Is there a gap in a qutrit chain with the moves 02 ↔ 11 and 12 ↔ 21?

Each site of an infinite chain has the states |0⟩, |1⟩, |2⟩, and H = Σhᵢ, where hᵢ acts on 2 consecutive sites as P₁ + P₂ + 2P₃, with orthogonal projectors on
P₁: |02⟩ − 2|11⟩
P₂: 2|12⟩ − |21⟩
P₃: |20⟩
Bound Δ, the infimum of the positive spectrum over all finite defects and domain walls between zero-energy states.

All bounds are rounded outwards (lower ones down, upper ones up). The percentage width comes from the printed bounds, as does the percentage after “at least”, which is rounded down.

The moves conserve the count N(1) + 2N(2). Up to period 3, the repeating patterns on which no term acts are 0, 2, 01 and 001.

Upper bounds. H maps a finite defect in such patterns only to other shapes and positions of it, and any positive level among these is at least Δ (z is the Bloch phase per step, tried at ±1). A search of hundreds of defects for low levels gave these examples:
- …222 000… cannot move. On it H = 2.
- …000 2 000… and …000 11 000… form a closed class, which stays in place. On it 5H = [[11,−2], [−2,4]]. Here the lowest level is (15 − √65)/10 ≤ 0.6938.
- …222 1 222… only hops, in steps of 1. On it 5H = 5 − 2z − 2z⁻¹. At z = 1 this is 1/5.
- …000 222… reaches more than 1000 shapes. Keeping 3, 10, 40, 200, 1000 of them, always adding the narrowest neighbour (widths up to 3, 4, 5, 7, 8), and minimizing ⟨H²⟩/⟨H⟩, which ignores zero modes, gives Δ ≤ 0.101, 0.0873, 0.0864, 0.0863, 0.0863.

On 3 sites, h₁+h₂ splits the strings on which it acts into connected classes:
002 011: [[1,−2], [−2,4]]/5, eigenvalues 0, 1
012 021 102 111: [[4,−2,0,0], [−2,2,0,−2], [0,0,1,−2], [0,−2,−2,8]]/5, characteristic polynomial x(x − 1)(25x² − 50x + 8), eigenvalues 0, (5 − √17)/5, 1, (5 + √17)/5
020 110: [[11,−2], [−2,4]]/5, characteristic polynomial 5x² − 15x + 8, eigenvalues (15 − √65)/10, (15 + √65)/10
022 112 121 202 211: [[1,−2,0,0,0], [−2,8,−2,0,0], [0,−2,5,0,−2], [0,0,0,11,−2], [0,0,−2,−2,5]]/5, characteristic polynomial 625x⁵ − 3750x⁴ + 7900x³ − 6850x² + 2139x − 128, eigenvalues 0.0774, 0.504, 1.19, 1.90, …
120 210: [[14,−2], [−2,1]]/5, characteristic polynomial 5x² − 15x + 2, eigenvalues (15 − √185)/10, (15 + √185)/10
122 212 221: [[4,−2,0], [−2,5,−2], [0,−2,1]]/5, eigenvalues 0, 3/5, 7/5
200 (and 2 more with this spectrum): 2

Lower bounds. Let εₘ be the least nonzero level of m consecutive terms with open ends. Terms more than 1 apart commute, so their products are ≥ 0, and ‖h‖ ≤ 2. Squaring the block and adding its translates, as Knabe did, then gives Δ ≥ (mεₘ − 2)/(m − 1), which no length below makes positive. More flexibly, a semidefinite program makes Σᵢⱼhᵢhⱼ/(m − |i − j|) − γΣhᵢ/m + Y⊗1 − 1⊗Y ≥ 0 on the block, where Y acts on the excited states of m − 1 terms, within each class of strings that they connect. Over all translates Y cancels and only distant products are missing, so H² ≥ γH and Δ ≥ γ.
m | largest matrix | εₘ ≥ | in the class of | unknowns in Y | γ | seconds
2 | 5 | 0.0773 | 022 | 3 | fails (≈ −0.83) | 0.02
3 | 12 | 0.0551 | 0122 | 34 | 0.00216 | 0.07
4 | 30 | 0.0553 | 00122 | 237 | 0.0798 | 0.2
5 | 76 | 0.0553 | 000122 | 1526 | 0.0851 | 2
6 | 196 | 0.0553 | 0000122 | – | not run | 0.2

What mattered at m = 5. Each version of that inequality is limited by a worst block state (uncertified), whose products at distance 0, 1, … add up to about the best γ, in units of its energy. With Y = 0 it has 65, 35, ≈0, ≈0, ≈0% of its energy on successive terms (averaged over degenerate states), whereas Y forces equal shares.
version | % of its energy in the leading parts of h | products by distance | γ
Y = 0 | P₂: 65, P₃: 35 | 1.349, −1.508, ≈0, ≈0, ≈0 | none
no products beyond distance 1 | P₁: 68, P₂: 32, the rest: <1 | 1.001, −1.198 | none
full | P₂: 60, P₁: 40, the rest: <1 | 1.0005, −0.9706, 0.0521, 0.0030, 0.0002 | 0.0851

So 0.0851 ≤ Δ ≤ 0.0863, a width of 1.4% of the upper bound. The level ε₆ ≤ 0.0554, with ≈0, ≈0, <1, 27, 58, 15% of its energy on successive terms (averaged over its degenerate states), lies at least 34% below Δ: the ends put it inside the bulk gap.